Exact dimer ground states of a spin-(½, ½, 1, 1) chain with two dimers per cell

Each cell n ∈ ℤ has spins aₙ, bₙ, cₙ and dₙ of lengths ½, ½, 1 and 1 (ħ = 1), in that order. With Tₙ = aₙ + bₙ and Uₙ = cₙ + dₙ,

H = D + λV, D = Σₙ [0.5 Tₙ² + 0.5 Uₙ²], V = Σₙ [bₙ₊₁·Tₙ + 2 aₙ·Uₙ + aₙ₊₁·Uₙ].

Singlets on these dimers have energy 0. Bracket the range −λ₋ ≤ λ ≤ λ₊ in which no state is lower.

Bounds are rounded outwards (lower ones down, upper ones up), but values after ≈ are rounded to the nearest. Percentages come from the printed bounds.

If C is a spin, or a sum of spins, outside a dimer of total spin T, and has length at most ℓ, then −r T²/2 ≤ C·T ≤ ℓ T²/2, with r = 1 for ℓ = ½ and ℓ + 1 otherwise, the triplet being the worst case. H ≥ 0 as long as each dimer's term in D pays for its terms in λV.

For λ > 0, the terms of V, grouped by dimer, obey bₙ₊₁·Tₙ ≥ −Tₙ²/2 and (aₙ + aₙ₊₁)·Uₙ + aₙ·Uₙ ≥ −(2 + 1) Uₙ²/2, so λ₊ ≥ 1/3. H is also the sum of the translates of

0.375 T₁² + 0.125 T₂² + 0.5 U₁² + λ[b₂·T₁ + 2 a₁·U₁ + a₂·U₁],

which on a₁…b₂ first turns negative at |λ| = 0.4640 for total spin 0, 0.5430 for 1, 0.8025 for 2 and 1.7600 for 3 (and no sooner for any other), so λ₊ ≥ 0.464.

Any state with ⟨λV⟩ < 0 wins once |λ| > ⟨D⟩/|⟨V⟩|. Trial states that gained little or nothing are left out. As a product state that repeats every two cells, couple c₁ with a₁ to total spin ½, pointing up, so that ⟨a₁·c₁⟩ = −1, ⟨cᶻ₁⟩ = 2/3 and ⟨aᶻ₁⟩ = −1/6; likewise d₁ with a₂, pointing down; couple b₁ with b₂ to a singlet, so that ⟨b₁·b₂⟩ = −3/4; couple c₂ with d₂ to a singlet, so that ⟨c₂·d₂⟩ = −2. Per cell this has ⟨D⟩ = 55/36 and ⟨V⟩ = −41/24, so λ₊ ≤ 110/123 ≈ 0.8943. The best state of a finite run, with singlets elsewhere, gives λ₊ ≤ 0.7808 on a₁…d₁ (total spin 1), 0.6382 on a₁…b₂ (0) and 0.6179 on a₁…b₃ (1). Sharing each term among its copies in a cluster, equally or optimally, gives these lower bounds on λ₊:

best cluster tried of each length | equal shares | optimized | short of 0.6179 by | time
a₁…b₂ | 0.454 | 0.464 | 25% | 0.05 s
a₁…c₂ | 0.454 | 0.464 | 25% | 0.06 s
c₁…b₃ | 0.359 | 0.536 | 13% | 0.2 s
b₁…b₃ | 0.359 | 0.536 | 13% | 0.5 s
a₁…b₃ | 0.500 | 0.553 | 11% | 3 s

So 0.553 ≤ λ₊ ≤ 0.6179. The lower bound comes from the row a₁…b₃, and the upper from the finite run a₁…b₃, by separate certificates that are not printed.

For λ < 0, the terms of −V, grouped by dimer, obey −bₙ₊₁·Tₙ ≥ −(1/2) Tₙ²/2 and −(aₙ + aₙ₊₁)·Uₙ − aₙ·Uₙ ≥ −(1 + 1/2) Uₙ²/2, so λ₋ ≥ 2/3. H is also the sum of the translates of

0.375 T₁² + 0.125 T₂² + 0.5 U₁² + λ[b₂·T₁ + 2 a₁·U₁ + a₂·U₁],

which on a₁…b₂ first turns negative at |λ| = 0.8750 for total spin 1, 0.8925 for 2, 1.0000 for 3 and 1.1429 for 4 (and no sooner for any other), so λ₋ ≥ 0.875.

As a product state that repeats every cell, point a₁, b₁, c₁, d₁ up. Per cell this has ⟨D⟩ = 4 and ⟨V⟩ = 7/2, so λ₋ ≤ 8/7 ≈ 1.1429. Finite runs give λ₋ ≤ 0.9979 on a₁…b₂ (total spin 1) and 0.9444 on a₁…b₃ (2). Matrix-product states of bond dimension χ give λ₋ ≤ 1.3181/1.4556 ≤ 0.9056 (χ = 4) and 1.2900/1.4477 ≤ 0.8911 (χ = 8). Clusters give these lower bounds on λ₋:

best cluster tried of each length | equal shares | optimized | short of 0.8911 by | time
a₁…b₂ | 0.860 | 0.875 | 1.8% | 0.03 s
a₁…c₂ | 0.860 | 0.875 | 1.8% | 0.04 s
c₁…b₃ | 0.573 | 0.8849 | 0.70% | 0.1 s
b₁…b₃ | 0.573 | 0.8849 | 0.70% | 0.5 s
a₁…b₃ | 0.865 | 0.8864 | 0.53% | 3 s

So 0.8864 ≤ λ₋ ≤ 0.8911. The lower bound comes from the row a₁…b₃, and the upper from the state with χ = 8, by separate certificates that are not printed.